He⁺ in a spherical cavity with a screening cloud: Temple and Lehmann bounds

In atomic units, H = −½∇² − 2/r + 1.5 − 0.125r² acts in the 3D continuum region r < 2, with ψ = 0 at r = 2. The terms after the first two are the potential of a uniform cloud of charge −2 that fills the ball. Enclose E, the lowest level with ℓ = 0. Levels are counted within that sector.

Bounds, including intermediate ones, are rounded outwards (lower ones down, upper ones up). Gaps and percentages come from the printed numbers.

If E < ρ ≤ E₂, the second level, then (H − E)(H − ρ) ≥ 0. That gives Temple's E ≥ ⟨H⟩ − variance/(ρ − ⟨H⟩) whenever ⟨H⟩ < ρ. The terms 1.5 − 0.125r² are at least 1. Removing the wall at r = 2 lowers every level, to the Coulomb level n = 2, so E₂ ≥ −2²/(2·2²) + 1 = 0.5000. A share 0.64 of the kinetic energy holds −2/r above its level n = 1, −2/0.64. The other 0.36 sees the empty cavity, whose second level exceeds 4.934, so E₂ ≥ 0.36·4.934 − 2/0.64 + 1 ≥ −0.3488. The tangent 2/r ≤ (1/8)/r² + 8 turns the empty cavity's Bessel order 1/2 into 0. That function's second positive zero exceeds 5.52, so E₂ ≥ 5.52²/8 − 8 + 1 ≥ −3.192. For a higher floor, a polynomial with one node whose local energy Hψ/ψ is proved to exceed 3 shows that E₂ does too. Take ρ = 3.

Put r = 2x and write the radial function as f(x). On 0 < x < 1,
  Hf = [−x f″ − 2f′ − (8 − 12x + 4x³)f]/(8x).
The measure is x² dx, and f needs f(1) = 0. The first three basis functions are
  f₁ = 1 − x,  Hf₁ = −(3/4)/x + 5/2 − (3/2)x − ½x² + ½x³
  f₂ = x − x²,  Hf₂ = −(1/4)/x − 1/4 + (5/2)x − (3/2)x² − ½x³ + ½x⁴
  f₃ = x² − x³,  Hf₃ = −3/4 + ½x + (5/2)x² − (3/2)x³ − ½x⁴ + ½x⁵
i, j | ⟨fᵢ, fⱼ⟩ | ⟨fᵢ, Hfⱼ⟩ | ⟨Hfᵢ, Hfⱼ⟩
1, 1 | 1/30 | 1/280 | 437/5040
1, 2 | 1/60 | 1/105 | 643/10080
2, 2 | 1/105 | 31/2520 | 3691/55440
1, 3 | 1/105 | 41/5040 | 4973/110880
2, 3 | 1/168 | 53/5040 | 14263/221760
3, 3 | 1/252 | 269/27720 | 108593/1441440

Alone, f₁ has ⟨H⟩ = 3/28 ≈ 0.1071 and variance 2.590. Subtracting 2.590/2.893 ≈ 0.8953 gives E ≥ −0.789.
The 2×2 secular equation 84ε² − 268ε − 99 = 0 has roots −0.33436 and 3.5249 (rounded up), so E ≤ −0.33436. Lehmann's vector, which maximizes the Temple bound, is near
  f = 3f₁ − f₂ = 3 − 4x + x²,
  Hf = −2/x + 31/4 − 7x + 2x³ − ½x⁴,
with ⟨H⟩ = −2/33 ≈ −0.061 and variance 2.212. Subtracting 2.212/3.061 ≈ 0.723 gives E ≥ −0.784.
The 3×3 secular equation 396ε³ − 5055ε² + 9663ε + 5885 = 0 has roots −0.48258, 3.0072 and 10.241 (rounded up), so E ≤ −0.48258. Lehmann's vector is near
  f = 7f₁ − 21f₂ + 12f₃ = 7 − 28x + 33x² − 12x³,
  Hf = 55/4 − 57x + 58x² − 4x³ − (33/2)x⁴ + 6x⁵,
with ⟨H⟩ = 305/121 ≈ 2.521 and variance 1.493. Subtracting 1.493/0.479 ≈ 3.12 gives E ≥ −0.60.

More polynomials close the gap, which is given relative to Δ = E₂ − E ≈ 3.51:
functions | Ritz upper | Temple with Ritz's vector | Lehmann lower | gap/Δ | seconds
1 | 0.11 | −0.79 | −0.79 | 0.26 | 0.001
2 | −0.33 | −1.08 | −0.78 | 0.13 | 0.002
3 | −0.482 | −0.731 | −0.583 | 0.029 | 0.003
4 | −0.5037 | −0.5377 | −0.5108 | 0.0020 | 0.004
6 | −0.505368 | −0.505467 | −0.505415 | 1.3e-5 | 0.006
8 | −0.505370372 | −0.505370411 | −0.505370387 | 4.3e-9 | 0.01

The lower bound that each floor gives, with three functions:
floor | ρ | Lehmann
free atom | 0.5 | −1.3150
shared kinetic energy | −0.3488 | −6.7007
inverse-square tangent | −3.192 | no bound
local energy | 3 | −0.5822
At ρ = 3, raising the lower bound from −0.583 to −0.505370387 closes 77% of the 3-function gap.

Local-energy bounds on the lowest level at four values of ℓ:
ℓ | lower | upper
0 | −0.5054 | −0.5053
1 | 1.9101 | 1.9102
2 | 3.7773 | 3.7774
3 | 5.8353 | 5.8354
So E lies below every level of ℓ = 1, 2 and 3.